Gap of a valence-bond solid of spins 2, 3/2, 5/2 and 3

An infinite chain repeats the sites A, B, C, D, of spins 2, 3/2, 5/2, 3. H = Σhᵢ has P(7/2) on AB, P(3) + P(4) on BC, 3P(7/2) + 3P(9/2) + 3P(11/2) on CD and 3P(3) + 3P(4) + 3P(5) on DA, where P(J) projects two neighbours on total spin J. Bound the bulk gap Δ.

All bounds are rounded outwards (lower ones down, upper ones up). The percentage width comes from the printed bounds, as does the percentage after “at least”, which is rounded down.

The ground state Ω has n = 1, 2, 3, 3 spin-½ singlets on AB, BC, CD, DA, which caps J at 5/2, 2, 5/2, 2, and is unique by the AKLT argument. With x = Sᵢ·Sᵢ₊₁:
AB: J = 1/2, 3/2, 5/2, 7/2 has x = −9/2, −3, −1/2, 3, so h = (2x + 9)(x + 3)(2x + 1)/630
BC: J = 1, 2, 3, 4 has x = −21/4, −13/4, −1/4, 15/4, so h = −(4x + 21)(4x + 13)(x − 5)/1260
CD: J = 1/2, 3/2, 5/2, 7/2, 9/2, 11/2 has x = −10, −17/2, −6, −5/2, 2, 15/2, so h = (x + 10)(2x + 17)(x + 6)(8x² − 86x + 215)/50400
DA: J = 1, 2, 3, 4, 5 has x = −8, −6, −3, 1, 6, so h = (x + 8)(x + 6)(3x² − 26x + 63)/840

Upper bounds. The single mode ΣuᵢSᵢᶻΩ is orthogonal to Ω. Sᵢᶻ raises a bond's total spin J by at most 1, so the bond costs K|uᵢ − uᵢ₊₁|², with K the product of the top J's probability, the mean squared matrix element and the first penalty. Correlations are ⟨SᵢᶻSⱼᶻ⟩ = (Sᵢ+1)(Sⱼ+1)/3 times −n/(n+2) for each bond between.
bond | J: probability | squared element | K | −n/(n+2)
AB | 1/2: 1/4, 3/2: 2/5, 5/2: 7/20 | 5/2 → 7/2: 8/21 | 2/15 | −1/3
BC | 1: 9/16, 2: 7/16 | 2 → 3: 32/45 | 14/45 | −1/2
CD | 1/2: 1/3, 3/2: 32/75, 5/2: 6/25 | 5/2 → 7/2: 10/7 | 36/35 | −3/5
DA | 1: 3/5, 2: 2/5 | 2 → 3: 6/5 | 36/25 | −3/5
For uᵢ = (−1)ⁱ a cell has energy 18352/1575 and squared norm 5495/141, so Δ ≤ 0.299. Multiplying uᵢ by 2, 5, 3, 0 on A, B, C, D changes these to 65302/1575 and 26356/141, so Δ ≤ 0.222. Optimizing a plane wave that alters Ω's matrix-product tensors on 1, 2, 3 sites (29, 130, 604 parameters, 2 s) gives Δ ≤ 0.218, 0.175, 0.167 at a phase per cell of 0. On 2 sites, waves with Sᶻ = 0, 1, 2 give 0.175, 0.175, 0.481.

On three sites the penalized spins of the two bonds overlap by 6j symbols. The lowest sectors of h₁ + h₂ with several states in which both bonds can be penalized:
sites | total spin | bond spins | overlaps | least nonzero level
ABC | 2 | 7/2 × 3,4 | [[3√42/70,√10/70]] | (E − 1)(1225E² − 2450E + 1128) = 0, E = (35 − √97)/35
ABC | 3 | 7/2 × 3,4 | [[3√35/35,1/7]] | (E − 1)(245E² − 490E + 177) = 0, E = (35 − 2√85)/35
ABC | 4 | 7/2 × 3,4 | [[√231/21,√5/7]] | (E − 1)(147E² − 294E + 55) = 0, E = (21 − 2√69)/21
BCD | 2 | 3,4 × 7/2 | [[3√35/35], [1/7]] | (E − 1)(245E² − 980E + 531) = 0, E = (70 − √2245)/35
BCD | 3 | 3,4 × 7/2,9/2 | [[√210/21,√231/42], [√66/21,√15/42]] | 686E⁴ − 5488E³ + 13517E² − 10164E + 1485 = 0, E = 0.1909
BCD | 4 | 3,4 × 7/2,9/2,11/2 | [[√462/63,23√33/198,1/√22], [√22/7,5√77/154,1/√462]] | (E − 3)(E − 4)(98E² − 392E + 253) = 0, E = (28 − √278)/14
CDA | 3/2 | 7/2 × 3,4 | [[3√35/35,1/7]] | (E − 3)(245E² − 1470E + 1593) = 0, E = (105 − 6√85)/35
CDA | 5/2 | 7/2,9/2 × 3,4,5 | [[29√210/630,13√2/42,√33/63], [√2310/126,√22/42,√3/126]] | 0.3312
CDA | 7/2 | 7/2,9/2,11/2 × 3,4,5 | [[√7/14,11√165/210,√110/35], [5√14/28,89√330/4620,4√55/385], [√2/6,√(3/770),1/√13860]] | 1.617
DAB | 3/2 | 3 × 7/2 | [[√70/35]] | 35E² − 140E + 99 = 0, E = (70 − √1435)/35
DAB | 5/2 | 3,4 × 7/2 | [[3√35/35], [1/7]] | (E − 3)(245E² − 980E + 531) = 0, E = (70 − √2245)/35
DAB | 7/2 | 3,4,5 × 7/2 | [[√231/21], [√165/35], [1/√210]] | (E − 3)²(98E² − 392E + 99) = 0, E = (28 − √586)/14
Over all sectors, listed or not, the nonzero levels are at least 0.2088 on ABC; 0.1909 on BCD; 0.3311 on CDA; 0.2708 on DAB. As H² ≥ Σ(hᵢ + hᵢ₊₁)² − Σhᵢ², and h² is at most its largest weight times h, H² ≥ γH holds with γ, set by CD, equal to 0.1909 + 0.3311 − 3, which is not positive.

Lower bounds. Let εₘ be the least nonzero level of m consecutive terms with open ends. Terms more than 1 apart commute, so their products are ≥ 0, and ‖h‖ ≤ 3. Squaring the block and adding its translates, as Knabe did, then gives Δ ≥ (mεₘ − 3)/(m − 1), which no length below makes positive. More flexibly, a semidefinite program makes Σᵢⱼhᵢhⱼ/(m − |i − j|) − γΣhᵢ/m + Y⊗1 − 1⊗Y ≥ 0 on the block, where Y acts on the excited states of m − 1 terms, within each total spin. Over all translates Y cancels and only distant products are missing, so H² ≥ γH and Δ ≥ γ.
m | largest matrix | εₘ ≥ | its total spin and sites | unknowns in Y | γ | seconds
2 | 5 | 0.1909 | 3, BCD | 9 | fails (≈ −1.2) | 0.09
3 | 18 | 0.1775 | 2, ABCD | 152 | fails (≈ −0.032) | 0.3
4 | 92 | 0.1832 | 4, DABCD | 2752 | 0.142 | 9
5 | 462 | 0.1901 | 3/2, CDABCD | – | not run | 3

What mattered at m = 4. Each version of that inequality is limited by a worst block state (uncertified), whose products at distance 0, 1, … add up to about the best γ, in units of its energy. With Y = 0 it has 38, 49, 11, 2% of its energy on successive terms, whereas Y forces equal shares, on average over where the block starts.
version | % of its energy in the leading parts of h | products by distance | γ
Y = 0 | DA(3): 39, CD(7/2): 34, AB(7/2): 11, DA(4): 10, the rest: 6 | 2.742, −3.397, 0.292, 0.003 | none
no products beyond distance 1 | CD(7/2): 27, DA(3): 24, BC(3): 19, AB(7/2): 15, the rest: 15 | 2.270, −2.568 | none
full | BC(3): 34, AB(7/2): 27, CD(7/2): 19, DA(3): 14, the rest: 6 | 1.752, −1.839, 0.219, 0.011 | 0.142

So 0.142 ≤ Δ ≤ 0.167, a width of 15% of the upper bound. The bound from the best explicit u above is too high by at least 32%.